Boundary terms in a cluster bound for the extended Hubbard model on the trimerized chain at n = 1

Spin-½ electrons move on an infinite one-dimensional lattice with sites A, B and C in each cell. Each cell's bonds, with the far end's cell offset in brackets, are of two types:
  α (in trimers): A–B, B–C, with t = 1, V = 1.5
  β (between trimers): C–A(1), with t = 0.5, V = 0.75
Each site has two bonds.

  H = Σ_bonds [−t T_ij + V q_i q_j] + Σ_sites (U/2) q_i²,

with T_ij = Σ_σ (c†_iσ c_jσ + h.c.) and q_i = n_i − 1. Here U = 8. There is n = 1 electron per site, and e is the ground-state energy per site.

Take the cluster A0 B0 C0 A1 B1 C1, with sites numbered 1 to 6 in that order. Sites are named by position, so B1 is site B of cell 1. Which equalities between the means of equivalent operators raise its lower bound on e most, starting from equal weights?

Bounds are rounded outwards (lower ones down, upper ones up). Gaps and percentages come from the printed numbers.

Averaging a ground state over the lattice's symmetries keeps its energy and gives equivalent terms equal means. The equivalent sites are A ~ C. So if a cluster operator h has the same total coefficient, for each type of term, as one cell of H, then 3e = ⟨h⟩, which is at least the lowest level λ of h over all sectors of particle number and Sᶻ. Particle–hole symmetry makes a chemical potential unnecessary. A cluster's means refer to the lowest state of h, or to a mixture if there are several. The cluster has the bonds α 12 23 45 56, β 34. Equal weights give
  h = −0.5(T_12 + T_23 + T_34 + T_45 + T_56) + 2(q_1² + q_2² + q_3² + q_4² + q_5² + q_6²) + 0.75(q_1 q_2 + q_2 q_3 + q_3 q_4 + q_4 q_5 + q_5 q_6),
and e ≥ −0.35061. The largest sector has 400 states. Some of the means that should agree are (uncertified)
  q_1² 0.069, q_3² 0.099;
  T_12 0.959, T_23 0.530;
  q_1 q_2 −0.067, q_2 q_3 −0.034.

Upper bounds come from trial states. Uncorrelated sites, filled at random so as to minimize just the on-site terms, have energy 0. A Hartree–Fock state in a doubled cell (local spins up to 0.47, hardly any net spin) gives e ≤ −0.22389. Matrix-product states of bond dimension 16, 40 and 100 give e ≤ −0.30243, −0.30267 and −0.30269. A gap is the distance from a lower bound to −0.30269, relative to the energy 0.30269 gained over the uncorrelated sites.

If operators F and G are equivalent in the lattice, a multiple of F − G may be added to h, and the best one forces ⟨F⟩ = ⟨G⟩. Below, operators are averaged over the permutations generated by (1 6)(2 5)(3 4). We write S_i for the spin at i and Y_ij = Σ_σ (c†_iσ c_jσ + h.c.)(n_i,−σ − n_j,−σ)². For the five types of operator whose means disagree most, among simple ones on up to three orbitals, imposing just the most violated relation gives
  Y_12 − Y_23, with mean 0.458: e ≥ −0.34087;
  T_12 − T_23, with mean 0.429: e ≥ −0.34158;
  S_2·S_3 − S_1·S_2, with mean 0.380: e ≥ −0.33779;
  q_3² T_12 − q_1² T_23, with mean 0.058: e ≥ −0.33638;
  q_1² S_2·S_3 − q_3² S_1·S_2, with mean 0.043: e ≥ −0.31472.
Each step below makes such trials and keeps the best, reoptimizing all coefficients. An arrow is a translation, and ~ another symmetry.
step | F | G | their sites | ⟨F⟩, ⟨G⟩ before | both after | lower bound | its rise as a share of the starting gap
1 | q_1² S_2·S_3 | q_3² S_1·S_2 | A0 B0 C0 ~ C0 A0 B0 | −0.0003, −0.044 | −0.007 | −0.31472 | 75%
2 | S_2·S_3 | S_1·S_2 | B0 C0 ~ A0 B0 | −0.366, −0.493 | −0.427 | −0.31377 | 2.0%
3 | q_3² T_12 | q_1² T_23 | C0 A0 B0 ~ A0 B0 C0 | 0.039, 0.032 | 0.037 | −0.31283 | 2.0%
4 | Y_12 | Y_23 | A0 B0 ~ B0 C0 | 0.756, 0.715 | 0.735 | −0.31262 | 0.4%
5 | q_3² | q_1² | C0 ~ A0 | 0.073, 0.064 | 0.067 | −0.30915 | 7.2%

Steps 1, 2, 3 and 4 bring in operators that h did not contain. Rounded to three decimals, the final certificate adds to h
  −0.255(q_1² S_2·S_3 − q_3² S_1·S_2) − 0.237(S_2·S_3 − S_1·S_2) − 0.001(q_3² T_12 − q_1² T_23) + 0.571(Y_12 − Y_23) + 4.001(q_3² − q_1²).
With 0, 1, 2, … electrons the lowest levels are about 15.75, 9.65, 4.99, 2.01, −0.80, −0.86, −0.927, −0.86, −0.80, 2.01, 4.99, 9.65, 15.75. The proved minimum gives e ≥ −0.92743/3 ≥ −0.30915.

Optimizing the weights of H's terms imposes 3 relations and gives −0.30934. Whole families, with P_ij = c†_i↑ c†_i↓ c_j↓ c_j↑ + h.c. and X_ij = Σ_σ (c†_iσ c_jσ + h.c.)(n_i,−σ − ½), add to that:
family | more relations | lower bound | share of that gap closed
+ P_ij | 1 | −0.30923 | 1.7%
+ S_i·S_j | 1 | −0.30923 | 1.7%
+ q_i² q_j² | 1 | −0.30925 | 1.4%
+ Y_ij | 1 | −0.30933 | 0.2%
+ the families on up to two orbitals together | 5 | −0.30915 | 2.9%
+ the families on up to three orbitals together | 7 | −0.30913 | 3.2%
The single families' largest mismatches at the optimized weights are P_12 0.0531 against P_23 0.0527; S_1·S_2 −0.437 against S_2·S_3 −0.443; q_1² q_2² 0.0541 against q_2² q_3² 0.0536; Y_12 0.7481 against Y_23 0.7475.
The families q_k² T_ij, X_ij and q_k² S_i·S_j, with three relations in all, gain next to nothing alone and have no row. The last row took 0.2 s from a warm start, and the five chosen relations reach 99.95% of its gain over their starting point.

The gap 0.00644 of the best bound splits among the terms of H by the difference of their uncertified means:
term | coefficient per site | mean in the bound | in the best trial state | part of the gap
q_i² on A and C | 8/3 | 0.06727 | 0.06401 | −0.00869
q_i² on B | 4/3 | 0.10719 | 0.10570 | −0.00199
T_ij on α bonds | −2/3 | 0.77863 | 0.77136 | 0.00485
q_i q_j on α bonds | 1 | −0.05306 | −0.05242 | 0.00064
T_ij on β bonds | −1/6 | 0.33890 | 0.27287 | 0.01101
q_i q_j on β bonds | 0.25 | −0.01124 | −0.00880 | 0.00061
These approximate parts add up to 0.00643.

Result: −0.30913 ≤ e ≤ −0.30269, a gap of 2.1%. The lower bound comes from adding the families on up to three orbitals together, by a separate certificate that is not shown. The best mean-field energy found, −0.22389, is too high by 0.07880 to 0.08524.